Josephson array at offset charge 1/2 on the square lattice: moment bootstrap

On the infinite square lattice, each site has a phase θ and an integer charge n = −i∂/∂θ. A site has 4 neighbours. With ν = n − 1/2 and θ_ij = θ_i − θ_j,
H = ½ Σ ν_i² + (1/8) Σ_⟨ij⟩ ν_i ν_j − 0.05 Σ_⟨ij⟩ cos θ_ij.
Bound the ground-state energy per site, e.

Bounds and proved ranges are rounded outwards (lower ends down, upper ends up). Gaps come from the rounded bounds.

A first lower bound is an uncertainty relation. Let C + iS = 0.05 Σ_j exp i(θ − θ_j) around a site, so that C² + S² ≤ 0.04. For A = ν − i(3/2)S, A†A ≥ 0 reads ν² ≥ (3/2)C − (9/4)S². Using 2ν_i ν_j ≥ −ν_i² − ν_j², a site's energy is at least ¼ν² − ½C ≥ (9/16)C² − (1/8)C − 0.0225, so e ≥ −53/1800. Using instead ν² ≥ 1/4 and C ≤ 0.2 gives −0.0375.

Trial states give the upper bounds 0.0626 from a mean-field product with ⟨n⟩ = 0.00 to 1.00 and |⟨exp iθ⟩| = 0.00; 0.0604 from a product of clusters of 4 sites.

The bootstrap works with the moments of a large periodic lattice's ground state, which stays a ground state when averaged over the space group, complex conjugation, the global phase and (θ, ν) → (−θ, −ν). Let 1 be a neighbour of site 0, and average over the choices. Products are Weyl-ordered. Then
e = ½⟨ν²⟩ + ¼⟨ν₀ν₁⟩ − 0.1⟨cos(θ₀ − θ₁)⟩.
Minimizing this under constraints that the ground state obeys gives a lower bound. For any operators O, the matrix ⟨O†O′⟩ is positive (positivity), and ⟨[H, O]⟩ = 0 (stationarity). As no O can lower the energy, the matrix G(O, O′) = ½⟨O†[H, O′] + O′†[H, O]⟩ is positive too (stability). For example,
G(ν, ν) = 0.1⟨cos(θ₀ − θ₁)⟩
G(exp(iθ), exp(iθ)) = 1/2

The first rung is positivity for the operators 1, ν₀, and ν_j and exp ±iθ_0j for the 4 neighbours j of site 0. Later rungs add stationarity and stability, which grow with the moments in use, and these groups of operators (not counting any that the first rung has):
phases (25 operators): exp iθ within three steps
far (32 operators): ν and exp iθ_ij on bonds with an end within one step
two-step (28 operators): exp iθ_ik for two-step paths ijk that contain site 0
doubles (44 operators): exp 2iθ_ij on bonds at site 0, and exp ±i(θ_ji + θ_jk) for paths ijk that contain site 0
kicks (26 operators): exp iθ_i times 1, ν_i, ν_j or exp iθ_ij on the same bonds
currents (16 operators): ν_i exp ±iθ_ij there
integers: ⟨O†N(N − 1)O′⟩ is positive for phase factors O, as N = n₀ or n₀ + n_j is a whole number
Each dual certificate is checked in interval arithmetic. Its residual is controlled by a priori bounds from ⟨ν²⟩ ≤ 1.2, which holds because e is at most the energy of n = 0.

Each row keeps the earlier constraints. Where there was a choice, the first column shows the gap that each candidate would leave, and the best was taken. Gaps to 0.0604 are relative to the best trial state's gain over the state n = 0, which is 3/16 − 0.0604 = 0.1271.
gap if added | added | moments | largest matrix | e ≥ | gap | seconds (other candidates excluded)
– | first rung | 10 | 14 | −0.0134 | 58% | 0.01
phases 58%, far 57%, two-step 54%, doubles 54%, kicks 51%, currents 51%, integers 20%, stationarity 58%, stability 58% | integers | 42 | 14 | 0.0356 | 20% | 0.02
phases 20%, far 17%, two-step 16%, doubles 13%, kicks 13%, currents 15%, stationarity 20%, stability 20% | kicks | 53 | 26 | 0.0440 | 13% | 0.03
phases 12%, far 11%, two-step 12%, doubles 13%, currents 13%, stationarity 13%, stability 13% | far | 78 | 46 | 0.0461 | 11% | 0.04
phases 10%, two-step 10%, doubles 11%, currents 10%, stationarity 11%, stability 11% | two-step | 187 | 74 | 0.0477 | 10% | 0.1
phases 9.5%, doubles 8.3%, currents 8.9%, stationarity 9.8%, stability 10% | doubles | 322 | 118 | 0.0499 | 8.3% | 0.3
phases 8.2%, currents 7.1%, stationarity 8.3%, stability 8.3% | currents | 330 | 134 | 0.0514 | 7.1% | 0.5
phases 7.0%, stationarity 6.9%, stability 7.1% | stationarity | 330 | 134 | 0.0516 | 6.9% | 0.5
phases 6.8%, stability 6.9% | phases | 341 | 134 | 0.0517 | 6.8% | 0.5
– | stability | 825 | 134 | 0.0517 | 6.8% | 2
The last rung has 48 stationarity equations. Its gap is 50% without integers, 8.7% without far, 8.2% without currents, 7.9% without doubles, 7.6% without two-step, 7.0% without stationarity, 6.9% without kicks, 6.9% without phases and still 6.8% without stability.

Some optimal moments of the first and last rungs follow. They are uncertified, and quantities at an optimum use their unrounded values. Extremizing a moment on the last rung, with the energy held below the best trial state's, proves a range for it. A dash marks a first-rung moment that isn't in e.
moment | first rung | last rung | proved range
⟨ν²⟩ | 0.027 | 0.251 | 0.249 to 0.286
⟨cos(θ₀ − θ₁)⟩ | 0.25 | 0.26 | 0.03 to 0.40
⟨ν₀ν₁⟩ | −0.01 | −0.19 | −0.26 to −0.11
⟨cos(2θ₀ − 2θ₁)⟩ | – | −0.02 | −0.16 to 0.17
In all, 0.0517 ≤ e ≤ 0.0604.

With integers, kicks, far, two-step and doubles added, at other Josephson couplings:
factor | e ≥ | trial state's e | ⟨ν²⟩
1/4 | 0.06193 | 0.06237 | 0.2499 to 0.2518
1/2 | 0.0599 | 0.0620 | 0.2499 to 0.2581
2 | 0.013 | 0.054 | 0.24 to 0.43
4 | −0.084 | −0.031 | 0.24 to 0.57